Bazley's bounds for two electrons in a three-dimensional trap, with screened Coulomb repulsion

Two electrons in ℝ³ have H = ½(p₁² + p₂² + r₁² + r₂²) + V in oscillator units, with V = 5/(4r + r³) at distance r. E is the lowest level with relative angular momentum 1 (a triplet) and an unexcited centre of mass.

Bounds are rounded outwards (lower ones down, upper ones up). Gaps and other percentages come from the printed numbers.

Write the state as f(r) times the free r exp(−r²/4). On f, H = 4 + K + V, and means ⟨…⟩ have the weight r⁴ exp(−r²/2). Here Krᵏ = k rᵏ − k(k + 3) rᵏ⁻², so Kr² = −10 + 2r² and Kr⁴ = −28r² + 4r⁴. ⟨Krᵏ⟩ = 0 and ⟨r⟩ = μ = (8/3)√(2/π) ≈ 2.127692 give ⟨r²⟩ = 5, ⟨r³⟩ = 6μ, ⟨r⁴⟩ = 35, ⟨r⁵⟩ = 48μ, ⟨r⁶⟩ = 315, ⟨r⁷⟩ = 480μ, ⟨r⁸⟩ = 3465, ⟨r⁹⟩ = 5760μ and ⟨r¹¹⟩ = 80640μ.

K has eigenfunctions f₀ = 1, f₁ = 1 − (1/5)r² and f₂ = 1 − (2/5)r² + (1/35)r⁴, at 0, 2 and 4, and ⟨f₁²⟩ = ⟨1 − (2/5)r² + (1/25)r⁴⟩ = 1 − 2 + 7/5 = 2/5 and ⟨f₂²⟩ = ⟨1 − (4/5)r² + (38/175)r⁴ − (4/175)r⁶ + (1/1225)r⁸⟩ = 1 − 4 + 38/5 − 36/5 + 99/35 = 8/35. If P projects on the first n, Schwarz's inequality gives Bazley's V ≥ P(PV⁻¹P)⁻¹P. K plus this smaller operator is an n × n matrix with all other levels untouched, so its levels are lower bounds. V⁻¹ = (4r + r³)/5 needs
⟨f₀|4r + r³|f₀⟩ = ⟨4r + r³⟩ = 4μ + 6μ = 10μ
⟨f₀|4r + r³|f₁⟩ = ⟨4r + (1/5)r³ − (1/5)r⁵⟩ = 4μ + (6/5)μ − (48/5)μ = −(22/5)μ
⟨f₁|4r + r³|f₁⟩ = ⟨4r − (3/5)r³ − (6/25)r⁵ + (1/25)r⁷⟩ = 4μ − (18/5)μ − (288/25)μ + (96/5)μ = (202/25)μ
⟨f₀|4r + r³|f₂⟩ = ⟨4r − (3/5)r³ − (2/7)r⁵ + (1/35)r⁷⟩ = 4μ − (18/5)μ − (96/7)μ + (96/7)μ = (2/5)μ
⟨f₁|4r + r³|f₂⟩ = ⟨4r − (7/5)r³ − (29/175)r⁵ + (3/35)r⁷ − (1/175)r⁹⟩ = 4μ − (42/5)μ − (1392/175)μ + (288/7)μ − (1152/35)μ = −(722/175)μ
⟨f₂|4r + r³|f₂⟩ = ⟨4r − (11/5)r³ + (12/175)r⁵ + (22/175)r⁷ − (24/1225)r⁹ + (1/1225)r¹¹⟩ = (9082/1225)μ.
Normalized, V⁻¹ ≈ [[4.255, −2.960, 0.3560], [−2.960, 8.596, −5.806], [0.3560, −5.806, 13.80]], which is inverted before rounding.
n = 1 gives the level 5/(10μ) ≈ 0.235 < 2, so E − 4 ≥ 0.234.
For n = 2, inverting and adding K gives [[0.309, 0.106], [0.106, 2.153]], with lowest eigenvalue 1.231 − √(0.922² + 0.106²) ≈ 0.303 < 4, so E − 4 ≥ 0.302.
For n = 3, inverting and adding K gives [[0.33757, 0.15419, 0.05616], [0.15419, 2.23294, 0.09401], [0.05616, 0.09401, 4.11055]], with lowest eigenvalue 0.324 < 6, so E − 4 ≥ 0.324.

Rayleigh–Ritz in the same functions gives upper bounds. Here are the bounds on E − 4, with gaps relative to V's shift of this level, about 0.342.
n | lower | upper | gap
1 | 0.234 | 0.369 | 39%
2 | 0.302 | 0.347 | 13%
4 | 0.332 | 0.344 | 3.5%
8 | 0.3404 | 0.3425 | 0.61%
16 | 0.34196 | 0.34238 | 0.12%
32 | 0.342270 | 0.342364 | 0.027%
The last step divides the gap by 0.12/0.027 ≈ 4.4 ≈ 2^2.1, and 97% of the rest is the lower bound's, measured from the middle of the final enclosure. Even functions miss the cusp f′(0)/f(0) = 5/16. Inner projections and Rayleigh–Ritz on 8 powers of r, odd ones included (30 ms), give 0.342361344 ≤ E − 4 ≤ 0.342361368. Altogether 4.342361344 ≤ E ≤ 4.342361368.